Weighted cluster bounds for the attractive Hubbard model on the square lattice with diagonal bonds at n = 1

Spin-½ electrons move on an infinite two-dimensional lattice. The bond vectors, in the lattice basis, are of two types:
  α (sides): (1,0), (0,1), with t = 1
  β (diagonals): (1,1), (1,−1), with t = 0.5
Each site has eight bonds.

  H = −Σ_bonds t T_ij + Σ_sites U d_i,

with T_ij = Σ_σ (c†_iσ c_jσ + h.c.), n_i = n_i↑ + n_i↓ and d_i = n_i↑ n_i↓. Here U = −3. There is n = 1 electron per site, and e is the ground-state energy per site. How well do clusters of 2 to 8 sites, and stars, bound e from below?

Bounds are rounded outwards (lower ones down, upper ones up), and levels are rounded down unless marked “about”. Unless stated otherwise, gaps and percentages come from the printed numbers.

Single bonds. Sharing each site's terms equally among its bonds writes H as a sum of two-site operators h.
  α, 2 per cell: h = −T_12 − 0.375(d_1 + d_2). Its covalent and even ionic singlets form [[0, −2], [−2, −0.375]]. With N = 0 to 4 electrons the lowest levels are 0, −1, −0.1875 − 0.0625√1033 ≥ −2.1963, −1.375 and −0.75.
  β, 2 per cell: h = −0.5 T_12 − 0.375(d_1 + d_2). Its covalent and even ionic singlets form [[0, −1], [−1, −0.375]]. The levels are 0, −0.5, −0.1875 − 0.0625√265 ≥ −1.2050, −0.875 and −0.75.
The minima add, so e ≥ 2 × (−2.1963) + 2 × (−1.205) = −6.8026.

Stars. Give each site its own terms, with μ = −1.5, and half of each of its bonds. Its neighbours then enter through a single orbital 2, with hopping ½√(Σt²).
  Σt² = 4 × 1² + 4 × 0.5², so h = −√1.25 T_12 − 3 d_1 + 1.5 n_1, with lowest levels 0, 0.75 − 0.25√29 ≥ −0.5963, 0.75 − 0.25√89 ≥ −1.6085, 0.75 − 0.25√29 ≥ −0.5963 and 0 for N = 0 to 4.
So e ≥ −1.6085 − 1.5 = −3.1085.

Upper bounds come from trial states. Uncorrelated sites, filled at random so as to minimize just the on-site terms, have energy −1.5. A BCS state (on-site pair amplitudes up to 0.29) gives e ≤ −2.5423. Separate strips holding 3/4 of the bonds, in matrix-product states of bond dimension 50, give e ≤ −2.4140. A gap is the distance from a lower bound to −2.5423, relative to the energy −1.5 + 2.5423 = 1.0423 gained over the uncorrelated sites.

Anderson's clusters. Averaging a ground state over the lattice's symmetries keeps its energy and gives equivalent terms equal means. So if a cluster operator h has the same total coefficient, for each type of term, as one cell of H − μ Σ n_i, then e − μ = ⟨h⟩, which is at least the lowest level λ of h over all sectors of particle number and Sᶻ. Each bound has its own best μ, and a cluster's means refer to a mixture of the lowest states of h with the right density. The table gives the lower bound on e when each total is shared equally, and when the shares are optimized. Sites are named by position, so 10 is the site at (1,0).
row | sites | shape | bonds | largest sector | equal weights | optimized | gap | seconds
(a) | 00 01 10 | triangle | 2α 1β | 9 | −4.0370 | −4.0370 | 143% | <0.1
(b) | 00 01 10 11 | complete graph | 4α 2β | 36 | −3.1599 | −3.1599 | 59% | <0.1
(c) | 00 01 02 10 11 | five triangles | 5α 3β | 100 | −3.3995 | −3.1029 | 54% | 0.3
(d) | 00 01 02 10 11 12 | eight triangles | 7α 4β | 400 | −3.1429 | −3.0308 | 47% | 0.3
(e) | 01 02 10 11 12 20 21 | ten triangles | 8α 6β | 1225 | −3.1953 | −3.0011 | 44% | 1
(f) | 00 01 02 10 11 12 21 | ten triangles | 8α 6β | 1225 | −3.2466 | −2.9897 | 43% | 2
(g) | 00 01 02 10 11 12 20 21 | 13 triangles | 10α 7β | 4900 | −3.1644 | −2.9491 | 39% | 9
With equal weights (c), (e), (f) and (g) each lose to some smaller cluster. Optimized, (c) with 5 sites beats every equal-weight row.

Number the sites as listed, from 1. Row (c) has bonds α 12 14 23 25 45, β 15 24 35. Its optimized weights, at μ = −0.02, round to
  h = −0.51 T_12 − 0.41 T_14 − 0.11 T_23 − 0.52 T_25 − 0.45 T_45 − 0.44 T_15 − 0.49 T_24 − 0.07 T_35 − 0.51 d_1 − 1.37 d_2 + 0.07 d_3 − 0.53 d_4 − 0.66 d_5 − 0.09 n_1 + 0.28 n_2 − 0.03 n_3 − 0.08 n_4 − 0.06 n_5.
With 0, 1, 2, … electrons the lowest levels are about 0.00, −1.41, −3.03, −3.083, −3.088, −3.080, −3.081, −3.060, −3.051, −3.02, −2.96. The proved minimum gives e ≥ −3.0877 − 0.02 = −3.1077. A separate certificate, not shown, has less rounded coefficients, and its own minimum over all particle numbers gives −3.1029.

Row (d) has bonds α 12 14 23 25 36 45 56, β 15 24 26 35. Its optimized weights, at μ = −0.09, round to
  h = −1.1(T_12 + T_23 + T_45 + T_56)/4 − 0.38(T_14 + T_36)/2 − 0.52 T_25 − (T_15 + T_24 + T_26 + T_35)/4 − 0.94(d_1 + d_3 + d_4 + d_6)/4 − 2.06(d_2 + d_5)/2 − 0.16(n_1 + n_3 + n_4 + n_6)/4 + 0.25(n_2 + n_5)/2.
The levels are about 0.00, −1.06, −2.36, −2.61, −2.933, −2.87, −2.941, −2.87, −2.929, −2.83, −2.893, −2.76, −2.82. The proved minimum gives e ≥ −2.9409 − 0.09 = −3.0309. A separate certificate with less rounded coefficients gives −3.0308.

Row (f) has bonds α 12 14 23 25 36 45 56 57, β 15 24 26 35 47 67. In its certificate, at μ = −0.13, h is the sum over rows of the coefficient times the average of the operators.
operators | equal share | mean at equal shares (uncertified) | optimized coefficient, rounded
T_ij on α bonds, total −2:
  T_12, T_23 | 1/4 | 1.03 | −0.47
  T_14, T_36 | 1/4 | 0.86 | −0.37
  T_25 | 1/8 | 0.61 | −0.5
  T_45, T_56 | 1/4 | 0.76 | −0.57
  T_57 | 1/8 | 1.05 | −0.09
T_ij on β bonds, total −1:
  T_15, T_35 | 1/3 | 0.41 | −0.51
  T_24, T_26 | 1/3 | 0.43 | −0.46
  T_47, T_67 | 1/3 | 0.68 | −0.03
d_i, total −3:
  d_1, d_3 | 2/7 | 0.42 | −0.45
  d_2 | 1/7 | 0.18 | −0.75
  d_4, d_6 | 2/7 | 0.35 | −0.53
  d_5 | 1/7 | 0.10 | −1.33
  d_7 | 1/7 | 0.52 | 0.06
n_i, total 0.13:
  n_1, n_3 | 2/7 | 1.16 | −0.07
  n_2 | 1/7 | 0.74 | 0.02
  n_4, n_6 | 2/7 | 1.02 | −0.06
  n_5 | 1/7 | 0.55 | 0.27
  n_7 | 1/7 | 1.36 | −0.03
The levels are about 0.00, −1.01, −2.25, −2.49, −2.81, −2.850, −2.861, −2.862, −2.860, −2.859, −2.842, −2.836, −2.81, −2.78, −2.74. The proved minimum gives e ≥ −2.8618 − 0.13 = −2.9918. A separate certificate with less rounded coefficients gives −2.9897. Equal weights let ⟨n_7⟩ exceed ⟨n_5⟩ by 0.81, and the optimum brings both to about 1.00.

Reweighting (f) gains 0.2569, or 36% of its gap at equal weights. By the unrounded bounds of separate runs, reweighting only n_i gives 24% of that gain, only d_i gives 23% and only T_ij gives 13%. Reweighting all but n_i gives 96%, all but d_i gives 79% and all but T_ij gives 25%.

The gap 0.4474 of (f) splits among the terms of H by the difference of their uncertified means:
term | coefficient per site | mean in the bound | in the best trial state | part of the gap
T_ij on α bonds | −2 | 0.756 | 0.674 | 0.164
T_ij on β bonds | −1 | 0.424 | 0.195 | 0.229
d_i | −3 | 0.351 | 0.333 | 0.054

Result: −2.9491 ≤ e ≤ −2.5423, a gap of 39%. The lower bound comes from row (g), by a separate certificate that is not shown.